A conformal image of the disc, of degree 5

The region is the image of |z| < 1 under f = z + z²/2 + z³/4 + z⁴/8 + z⁵/10. Bound the lowest eigenvalue λ of the continuum −∇² with a hard wall.

Bounds are rounded outwards (lower ones down, upper ones up). Gaps and percentages come from the printed bounds.

Here f′ = 1 + z + 3z²/4 + z³/2 + z⁴/2. As (1 − z)f′ = 1 − z²/4 − z³/4 − z⁵/2 has a positive real part, f is close-to-convex and so one-to-one (Kaplan). Pulled back to the disc, with z = r exp(iθ), the problem is −∇²ψ = λ|f′|²ψ. The area is π(1 + 1/2 + 3/16 + 1/16 + 1/20) ≤ 1.80000π, so with j = 2.4048255…, Faber–Krahn gives λ ≥ j²/1.80000 ≥ 3.212. The trial state 1 − r² gives λ ≤ 1/(1/6 + 1/24 + 3/320 + 1/480 + 1/840) ≤ 4.526. The torsion function solves −∇²w₁ = |f′|² term by term:

source | term of w₁ | ∫source×w₁/π
1 | (1 − r²)/4 | 47/256
r² | (1 − r⁴)/16 | 115/1792
9r⁴/16 | (1 − r⁶)/64 | 0.0185826
r⁶/4 | (1 − r⁸)/256 | 0.0050545
r⁸/4 | (1 − r¹⁰)/400 | 0.0034185
2r × cos θ | (r − r³)/4 × cos θ | 41/640
3r³/2 × cos θ | (r − r⁵)/16 × cos θ | 0.0247210
3r⁵/4 × cos θ | (r − r⁷)/64 × cos θ | 0.0075614
r⁷/2 × cos θ | (r − r⁹)/160 × cos θ | 0.0034080
3r²/2 × cos 2θ | (r² − r⁴)/8 × cos 2θ | 1/80
r⁴ × cos 2θ | (r² − r⁶)/32 × cos 2θ | 0.0050967
3r⁶/4 × cos 2θ | (r² − r⁸)/80 × cos 2θ | 0.0025837
r³ × cos 3θ | (r³ − r⁵)/16 × cos 3θ | 1/384
r⁵ × cos 3θ | (r³ − r⁷)/40 × cos 3θ | 0.0017560
r⁴ × cos 4θ | (r⁴ − r⁶)/20 × cos 4θ | 1/1200

The last column adds up to m₁ ≤ 0.39996. The disc with the same torsional rigidity πm₁ has a lower level (Kohler-Jobin), so λ ≥ j²/√(8m₁) ≥ 3.2330. Iterate −∇²wₙ₊₁ = |f′|²wₙ exactly, with mₙ = ∫|f′|²wₙ/π and m₀ = area/π. Then wₙ has the energy m₂ₙ₋₁/m₂ₙ, an upper bound, and the variance m₂ₙ₋₂/m₂ₙ − (m₂ₙ₋₁/m₂ₙ)². From below, Payne–Rayner's (∫ψ)² ≥ (4π/λ)∫ψ² gives λ²ⁿ⁺¹ ≥ 4/m₂ₙ, and Temple can use λ₂ ≥ 6.42, twice Faber–Krahn's bound (Krahn–Szegő).

n | m₂ₙ₋₁ | m₂ₙ | variance | Payne–Rayner | Temple | upper | Temple's gap/upper | time so far
1 | 0.399950 | 0.118977 | 3.83 | 3.2274 | 2.109 | 3.362 | 37% | 3 ms
2 | 0.0365157 | 0.0112636 | 0.053 | 3.2365 | 3.225 | 3.242 | 0.52% | 10 ms
3 | 0.00347749 | 0.00107381 | 0.00176 | 3.2371 | 3.23790 | 3.23846 | 0.017% | 40 ms

The best mixtures of the first two, three and four iterates put λ in [3.2309, 3.2389], [3.238311, 3.238331] and [3.238330, 3.238331]. Against the last upper bound, Faber–Krahn is 0.81% too low, and Kohler-Jobin 0.16%.